Weighted clusters for a Kitaev–Heisenberg-type model on the honeycomb lattice, K = (−1, −1, −1, −1), J = −0.1

Spins 1/2 with Pauli matrices σ = (X, Y, Z) sit on the infinite honeycomb lattice. Its 2D cell has six sites (A1, A2, B1, B2, C1, C2), and A2(1,0) is A2 shifted by (1,0) cells. Each cell's nine bonds form four symmetry classes:
class 1, K₁ = −1: x-bond A1–A2(1,0); y-bond A1–A2 (making chains)
class 2, K₂ = −1: x-bonds B1–C1(1,0), B2–C2(−1,0); y-bonds B1–C1, B2–C2 (making chains)
class 3, K₃ = −1: z-bonds A1–B1, A2–B2(0,1) (making dimers)
class 4, K₄ = −1: z-bond C1–C2 (making dimers)
H = Σ K σᵞᵢσᵞⱼ + J Σ σᵢ·σⱼ counts each bond once, with J = −0.1. Here γ is the bond's own axis. Bound the ground-state energy per site, e.

Bounds are rounded outwards (lower ones down, upper ones up). Unless stated otherwise, gaps and percentages come from the printed numbers.

Let k₁, k₂, k₃, k₄ be the means of ⟨σᵞσᵞ⟩ over each class and c₁, c₂, c₃, c₄ those of ⟨σ·σ⟩ over each class. Then e = −(1/3)k₁ − (2/3)k₂ − (1/3)k₃ − (1/6)k₄ − (1/30)c₁ − (1/15)c₂ − (1/30)c₃ − (1/60)c₄. A symmetry that permutes the bonds' axes permutes X, Y and Z with them, by a rotation that includes time reversal if the permutation is odd. One bond is diagonal in Bell states, with levels 1.3, 0.9, −1.1, −1.1. Term by term, e ≥ −(3/2) × 1.1 = −1.6500.

Any state bounds e from above. These repeat a unit along the given cell vectors, perhaps with commuting or disjoint gates on top, so that interval arithmetic can evaluate them on the infinite lattice.
optimized unit | repeated by | e ≤
six unentangled spins | (1,0) (0,1) | −0.65 + 10⁻⁶
six spins with 9 commuting gates exp(−iθSᶻSᶻ), one a bond, in local axes | (1,0) (0,1) | −0.8397
one 14-site and one 10-site cluster | (4,0) (1,−1) | −0.8277
one 12-site cluster joined by three 4-site gates | (2,0) (1,−1) | −0.8554

For Anderson's cluster bound, spread one cell's total couplings, −2 for k₁, −4 for k₂, −2 for k₃, −1 for k₄, −0.2 for c₁, −0.4 for c₂, −0.2 for c₃ and −0.1 for c₄, over the matching terms in a cluster, to make an operator W. Averaged over its symmetry copies, ⟨W⟩ = 6e in the ground state, so e ≥ λ/6 for its lowest eigenvalue λ. The weights can be tuned, and other terms added with weights that cancel over equivalent places, since neither changes that average. These are four of 28 clusters tried with tuned weights, each the best trade-off of bound and simplicity in its size range, except IV, picked as a weaker contrast:
I, A1 with two of its three neighbours and four further sites: A1, A2, A2(1,0), B2(0,1), B2(1,1), C2(0,1), C1(0,1)
II, a class-2 bond with its four neighbours and three further sites: B1, C1(1,0), C2(1,0), A1, B1(1,0), C1, A1(1,0), A2(1,0), A2
III, B1 with its three neighbours and seven further sites: B1, A1, C1, C1(1,0), C2, C2(1,0), B2(1,0), A2, A2(1,0), B1(1,0), B1(−1,0)
IV, a hexagon with three of its six neighbours and two further sites: A1, A2, A1(−1,0), B1(−1,0), C1, B1, B2(0,1), C1(1,0), C1(−1,0), C2(1,0), C2(−1,0)

The table has certified lower bounds on e, with the number of free weights in brackets. The gap is from a row's best bound to the best trial state's energy, relative to that energy's magnitude, 0.8554.
cluster | sites | bonds by class | equal weights | tuned weights | added pair terms | added four-site terms | gap | seconds
I | 7 | 2+2+2+1 | −1.0333 | none free | −1.0242 (1) | none free | 20% | 0.1
II | 9 | 3+3+2+1 | −1.0193 | −0.9510 (10) | −0.9440 (57) | not run | 10% | 3
III | 11 | 2+6+1+2 | −0.9911 | −0.9327 (4) | −0.9231 (23) | not run | 7.9% | 6
IV | 11 | 2+4+3+2 | −0.9943 | −0.9935 (4) | −0.9840 (18) | not run | 15% | 5
On III, tuned weights close 43% of the gap from −0.9911 and added pair terms 7.1%. The 9 sites of II beat the 11 of IV by 0.04.

Number the sites of III from 1 to 11. Each row's terms share its weight evenly.
for | terms | equal weight | mean in a ground state of that W | tuned weight
k₁ | 2–8, 2–9 | −2 | 0.458 | −2
k₂ | 1–3, 1–4 | −4/3 | 0.326 | −2.9
k₂ | 3–11, 4–10 | −4/3 | 0.812 | −1
k₂ | 5–7, 6–7 | −4/3 | 0.682 | −0.1
k₃ | 1–2 | −2 | 0.736 | −2
k₄ | 3–5, 4–6 | −1 | 0.399 | −1
c₁ | 2–8, 2–9 | −0.2 | 0.824 | −0.2
c₂ | 1–3, 1–4 | −2/15 | 0.508 | −0.3
c₂ | 3–11, 4–10 | −2/15 | 0.877 | −0.1
c₂ | 5–7, 6–7 | −2/15 | 0.805 | 0
c₃ | 1–2 | −0.2 | 0.939 | −0.2
c₄ | 3–5, 4–6 | −0.1 | 0.875 | −0.1
Equal weights let k₂ be 0.326 on 1–3 but 0.812 on the equivalent 3–11. Tuning gives these two terms the weights −1.5 and −0.50, and both means become 0.557 in a mixture of the tuned W's lowest states. With these rounded weights, interval Cholesky factorization proves W ≥ −5.5975, so e ≥ −0.9330. The table's −0.9327 comes from a separate certificate, with the weights tuned to seven decimals.

That optimum still tells apart operators that the lattice makes equivalent. Added terms equalize the sets (a), (b) and (c) in turn, each the best of up to four tried, using five of the 19 further free weights.
set | added terms | mean just before its turn | weight
(a) | X₃X₈, Y₄Y₉ | 0.151 | −0.06
(a) | X₄X₉, Y₃Y₈ | 0.421 | 0.06
(b) | X₁X₆, Y₁Y₅ | 0.009 | −0.02
(b) | X₃X₇, Y₄Y₇ | 0.323 | −0.02
(b) | X₅X₁₁, Y₆Y₁₀ | 0.538 | 0.04
(c) | X₁X₃, Y₁Y₄ | 0.218 | 0
(c) | X₄X₁₀, Y₃Y₁₁ | 0.481 | 0.01
(c) | X₆X₇, Y₅Y₇ | −0.229 | −0.01
The twelve earlier weights are now −2, −2.91, −1, −0.09, −2, −1, −0.2, −0.27, −0.09, −0.04, −0.2, −0.1. With this rounding, W ≥ −5.5823, so e ≥ −0.9304, a gain of 0.0026. With unrounded weights, the three steps bring 56%, 14% and 30% of the gain. The table's −0.9231 comes from a separate certificate, with all 23 free weights tuned to seven decimals.

The best lower bound is the table's entry for III with added pair terms, whose certificate isn't printed. So −0.9231 ≤ e ≤ −0.8554, which is 0.2054 to 0.2731 below the unentangled state's −0.65. Diagonalizing 12 sites with periods (2,0) (1,−1) gives an uncertified −0.9061.
uncertified mean | optimum of cluster III | best trial state | difference × coefficient in e
k₁ | 0.5823 | 0.5390 | 0.0144
k₂ | 0.5531 | 0.5395 | 0.0091
k₃ | 0.5203 | 0.3978 | 0.0408
k₄ | 0.4862 | 0.4003 | 0.0143
c₁ | 0.8231 | 0.7659 | 0.0019
c₂ | 0.6590 | 0.7565 | −0.0065
c₃ | 0.7014 | 0.8183 | −0.0039
c₄ | 0.6591 | 0.8143 | −0.0026
The last column adds up to 0.0675, which differs from cluster III's gap of 0.0677 owing to rounding.

Retuning cluster III, without added terms, at other values of J gives these bounds, beside some of its uncertified means:
J | e ≥ | c₁ | c₂ | c₃ | c₄
−0.7 | −1.7091 | 0.90 | 0.92 | 0.95 | 0.93
−0.5 | −1.4363 | 0.87 | 0.89 | 0.93 | 0.90
−0.3 | −1.1747 | 0.81 | 0.84 | 0.89 | 0.85
0.1 | −0.7692 | 0.43 | 0.36 | 0.19 | 0.16
0.3 | −0.7114 | 0.33 | 0.19 | −0.29 | −0.36
0.7 | −0.9404 | −1.54 | −1.39 | −0.38 | −0.003
Used as a trial state at another J, the original ground state has energy e + ((1/3)c₁ + (2/3)c₂ + (1/3)c₃ + (1/6)c₄)(J + 0.1), which can't be below that row's bound. Since e ≤ −0.8554, J = 0.1 gives (1/3)c₁ + (2/3)c₂ + (1/3)c₃ + (1/6)c₄ ≥ (−0.7692 + 0.8554)/0.2 ≥ 0.431 and J = −0.7 gives (1/3)c₁ + (2/3)c₂ + (1/3)c₃ + (1/6)c₄ ≤ (−1.7091 + 0.8554)/(−0.6) ≤ 1.423.